Closed-form bounds for a benzenoid C₂₇H₁₅ radical of seven rings in the Hubbard model

The molecule is C₂₇H₁₅, with the SMILES [CH]1C=Cc2cc3cccc4c5ccccc5c5c6ccccc6c1c2c5c34. Its 27 carbons, numbered in that order, have one π orbital each, and the 33 bonds are 1–2–…–27, 1–24, 4–25, 6–27, 10–27, 11–16, 17–26 and 18–23. The Hamiltonian is H = −t Σ hᵢⱼ + U Σ nᵢ↑nᵢ↓, where hᵢⱼ = Σσ (c†ᵢσ cⱼσ + h.c.) hops along a bond. Here t = 1 and U = 6, so energies are in units of t.

We bracket E₀, the lowest energy of this finite lattice model with 27 π electrons, from the bond graph and its spectrum. Working figures are rounded, while bounds come from interval arithmetic.

Bounds are rounded outwards (lower ones down, upper ones up), and working figures to the nearest. Gaps and percentages come from the printed bounds, and a percentage after “at least” is rounded down.

The graph is bipartite, with the 14 atoms 1, 3, 5, 7, 9, 11, 13, 15, 17, 19, 21, 23, 25 and 27 on one sublattice and 13 on the other, so by Lieb's theorem the ground state has spin 1/2. Its adjacency matrix A has one zero eigenvalue, and the others are ±x, where y = x² solves y¹³ − 33y¹² + 477y¹¹ − … − 2368 = 0. So x = 2.66810, 2.27841, 2.17563, 1.89122, 1.66201, 1.52615, 1.31743, 1.28073, 1 (three times), 0.70462 and 0.64514. Dropping the repulsion gives E₀ ≥ −2Σx ≥ −38.299.

Langer and Mattis's bound splits H − 40.5 by spin, into two copies of Tσ + 1.5Σsᵢ(nᵢσ − ½), where Tσ is one spin's hopping and sᵢ = 2nᵢ,−σ − 1 = ±1 is conserved. With s the diagonal matrix of those signs, each is at least −½tr√(A² + 2.25 − 1.5(As + sA)). Changing sign on one sublattice reverses only the last term, so by concavity it can be dropped:
E₀ ≥ 40.5 − tr√(A² + 2.25) ≈ 40.5 − 2(3.0608 + 2.7278 + 2.6426 + 2.4139 + 2.2388 + 2.1399 + 1.9964 + 1.9724 + 3×1.8028 + 1.6573 + 1.6329) − 1.5 = −16.7824, and the certified bound is E₀ ≥ −16.783.

Counting closed walks avoids the eigenvalues. From tr A² = 66, Jensen's inequality gives E₀ ≥ 40.5 − 27√(22/9 + 2.25) ≥ −18.001. The graph has 33 bonds, 51 two-bond paths, 82 three-bond paths, 12 three-armed stars and seven 6-cycles, so tr A⁴ = 2×33 + 4×51 = 270 and tr A⁶ = 2×33 + 12×51 + 6×82 + 12×12 + 12×7 = 1398. The Gauss rule with these moments of y = x² has nodes at the roots of 163y² − 1107y + 1076, 1.1754 and 5.6160, with weights 19.2840 and 7.7160. It can only overestimate √(y + 2.25), whose fourth derivative is negative, so E₀ ≥ −16.832, which recovers 96% of the 1.218 that Jensen lost.

For upper bounds, let the two spins fill the negative levels of −A with opposite staggered potentials ±Δ. At Δ = 2.6, with ω = √(x² + Δ²), each eigenvalue ±x contributes −x²/ω to the hopping energy and Δ/ω to the total staggered moment.

x | eigenvalues | ω | x²/ω | Δ/ω
2.66810 | 2 | 3.7254 | 1.9109 | 0.6979
2.27841 | 2 | 3.4570 | 1.5016 | 0.7521
2.17563 | 2 | 3.3902 | 1.3962 | 0.7669
1.89122 | 2 | 3.2151 | 1.1125 | 0.8087
1.66201 | 2 | 3.0858 | 0.8952 | 0.8426
1.52615 | 2 | 3.0148 | 0.7726 | 0.8624
1.31743 | 2 | 2.9147 | 0.5955 | 0.8920
1.28073 | 2 | 2.8983 | 0.5659 | 0.8971
1.00000 | 6 | 2.7857 | 0.3590 | 0.9333
0.70462 | 2 | 2.6938 | 0.1843 | 0.9652
0.64514 | 2 | 2.6788 | 0.1554 | 0.9706
0.00000 | 1 | 2.6000 | 0.0000 | 1.0000

The hopping energy is −20.3342, and the moment per atom is m = 0.87077. Each atom's double occupancy is (1 − mᵢ²)/4, and uneven moments only lower the total, so this spin-density wave's repulsion is at most 40.5(1 − m²) ≈ 9.7913, and E₀ ≤ −10.542. A self-consistent unrestricted determinant reaches −10.562, with |n↑ − n↓| = 0.89 (1, 2, 3, 5, 7, 8, 9, 12, 13, 14, 15, 19, 20, 21, 22), 0.85 (17, 25, 27) and 0.84 (4, 6, 10, 11, 16, 18, 23, 24, 26) on the atoms in brackets.

A product of singlets puts the six-electron ground state on the hexagons {1, 2, 3, 4, 24, 25}, {6, 7, 8, 9, 10, 27}, {11, 12, 13, 14, 15, 16} and {18, 19, 20, 21, 22, 23} (at most −2.6485 each) and the two-electron one on 17–26 (3 − √13 = −0.6056), and leaves one electron on atom 5. The other eight bonds average to zero, so E₀ ≤ −11.199.

With the product of singlets, −16.783 ≤ E₀ ≤ −11.199, a gap of 50% of that state's binding energy from separate atoms. A matrix-product state of bond dimension 200 reaches −13.189, so at least 35% of that gap is on the upper side. Redoing the closed-form constructions at other U gives:

U | E₀ ≥ | ≤ spin-density wave | ≤ product of singlets | gap to the best of these
0.5 | −35.214 | −34.928 | −30.866 | 0.82%
1 | −32.449 | −31.561 | −27.965 | 2.8%
2 | −27.792 | −24.878 | −22.873 | 12%
4 | −21.141 | −15.100 | −15.503 | 36%
8 | −13.781 | −8.049 | −8.664 | 59%
16 | −7.793 | −4.098 | −4.487 | 74%